Counting the levels of the Cornell potential for bottom–charm mesons

In the continuum in three dimensions, H = −0.4∇² + V(r), in GeV and GeV⁻¹, for a reduced mass of 1.25, with V(r) = −0.25/r + 0.2r. For E = 2, 1.6 and 1.2, limit the number N(ℓ) of levels below E with angular momentum ℓ, and the total Σ(2ℓ + 1)N(ℓ).

Limits and their constants are rounded outwards to the digits shown (lower ones down, upper ones up), before being turned into whole counts. The tables' limits and the percentages come from the printed numbers.

In t = ln r, N(ℓ) counts the levels of −d²/dt² − q below −λ², where λ = ℓ + ½ and q = r²(E − V)/0.4. At E = 2, q = 0.625r + 5r² − 0.5r³, which peaks at r ≈ 6.7 and vanishes at 10.1. As q ≤ 78.27 ≤ 9.5², only ℓ ≤ 8 can count (Hardy). Each nodal interval needs its own share of ∫q₊^p dt, where q₊ = max(q, 0) (Bargmann for p = 1, otherwise Glaser–Martin–Grosse–Thirring):
∫q₊ dt ≈ 89.622, times 1/2, gives N ≤ 44.82/λ
∫q₊² dt ≈ 4707.2, times 3/16, gives N ≤ 882.6/λ³
∫q₊⁴ dt ≈ 1.9868×10⁷, times 945/8192, gives N ≤ 2292000/λ⁷
∫√q₊ dt ≈ 16.044, times 2/π, gives N ≤ 10.22, as V is monotonic (Calogero–Cohn)
Solvable wells in t, with y ∝ r^b, give both limits. Morse's c + A(2y − y²) has ⌈(√A − √(λ² − c))/|b| − ½⌉ levels. A negative count means none. Interval arithmetic proves:
(a) Aimed at ℓ = 0, y = (r/6.7)² allows q ≥ 78(2y − y²), so N ≥ ⌈3.915 − λ/2⌉.
(b) Aimed at ℓ = 0, y = (r/6.7)^(3/2) allows q ≤ 0.01 + 80(2y − y²), so N ≤ ⌈5.463 − 2√(λ² − 0.01)/3⌉.
The table has the three integral limits that depend on λ, which are to be rounded down, and the lettered ones, which are to be rounded up. Then come the range that all the limits prove, Calogero and Cohn's included, and the true N from a validated node count.
ℓ | p=1 | p=2 | p=4 | (a) | (b) | proved | N
0 | 89.7 | 7070 | 294000000 | 3.66 | 5.14 | 4–6 | 5
1 | 29.9 | 262 | 135000 | 3.16 | 4.47 | 4–5 | 4
2 | 17.93 | 56.5 | 3760 | 2.66 | 3.80 | 3–4 | 4
3 | 12.9 | 20.6 | 357 | 2.16 | 3.14 | 3–4 | 3
4 | 9.96 | 9.69 | 61.4 | 1.66 | 2.47 | 2–3 | 2
5 | 8.15 | 5.31 | 15.1 | 1.16 | 1.80 | 2 | 2
6 | 6.90 | 3.22 | 4.68 | 0.66 | 1.14 | 1–2 | 1
7 | 5.98 | 2.10 | 1.72 | 0.16 | 0.47 | 1 | 1
8 | 5.28 | 1.44 | 0.72 | −0.34 | −0.20 | 0 | 0
The total, 126, is bracketed by 4 + 12 + 15 + 21 + 18 + 22 + 13 + 15 = 120 and 6 + 15 + 20 + 28 + 27 + 22 + 26 + 15 = 159. For ℓ ≤ 8, Bargmann alone allows 752, and all the integrals 350. Numerically, as λ rises from ½, N drops at λ ≈ 0.9337, 2.7226, 4.4998, 6.2536 and 7.9870. These have Σλ ≈ 22.3967 and Σλ³ ≈ 866.179, which are 50% and 98% of their Lieb–Thirring limits, 44.82 and 882.6.

At E = 1.6, q = 0.625r + 4r² − 0.5r³, which peaks at r ≈ 5.4 and vanishes at 8.15. As q ≤ 41.29 ≤ 6.5², only ℓ ≤ 5 can count. The integrals are about 47.715, 1318.3, 1547000 and 11.867, so N ≤ 23.86/λ, 247.2/λ³, 178500/λ⁷ and 7.56.
(a) Aimed at ℓ = 0, y = (r/5.4)² allows q ≥ 41(2y − y²), so N ≥ ⌈2.701 − λ/2⌉.
(b) Aimed at ℓ = 0, y = (r/5.4)^(3/2) allows q ≤ 0.01 + 42(2y − y²), so N ≤ ⌈3.821 − 2√(λ² − 0.01)/3⌉.
ℓ | p=1 | p=2 | p=4 | (a) | (b) | proved | N
0 | 47.8 | 1980 | 22900000 | 2.45 | 3.50 | 3–4 | 3
1 | 15.91 | 73.3 | 10500 | 1.95 | 2.83 | 2–3 | 3
2 | 9.55 | 15.9 | 293 | 1.45 | 2.16 | 2–3 | 2
3 | 6.82 | 5.77 | 27.8 | 0.95 | 1.49 | 1–2 | 2
4 | 5.31 | 2.72 | 4.78 | 0.45 | 0.83 | 1 | 1
5 | 4.34 | 1.49 | 1.18 | −0.05 | 0.16 | 0–1 | 1
The total, 56, is bracketed by 3 + 6 + 10 + 7 + 9 = 35 and 4 + 9 + 15 + 14 + 9 + 11 = 62.

At E = 1.2, q = 0.625r + 3r² − 0.5r³, which peaks at r ≈ 4.1 and vanishes at 6.20. As q ≤ 18.54 ≤ 4.5², only ℓ ≤ 3 can count. The integrals are about 21.814, 269.09, 63519 and 8.2077, so N ≤ 10.91/λ, 50.46/λ³, 7328/λ⁷ and 5.23.
(a) Aimed at ℓ = 0, y = (r/4.1)² allows q ≥ 18(2y − y²), so N ≥ ⌈1.621 − λ/2⌉.
(b) Aimed at ℓ = 0, y = (r/4.1)^(3/2) allows q ≤ 0.01 + 19(2y − y²), so N ≤ ⌈2.406 − 2√(λ² − 0.01)/3⌉.
ℓ | p=1 | p=2 | p=4 | (a) | (b) | proved | N
0 | 21.9 | 404 | 938000 | 1.37 | 2.08 | 2–3 | 2
1 | 7.28 | 14.96 | 429 | 0.87 | 1.41 | 1–2 | 2
2 | 4.37 | 3.23 | 12.1 | 0.37 | 0.75 | 1 | 1
3 | 3.12 | 1.18 | 1.14 | −0.13 | 0.08 | 0–1 | 0
The total, 13, is bracketed by 2 + 3 + 5 = 10 and 3 + 6 + 5 + 7 = 21.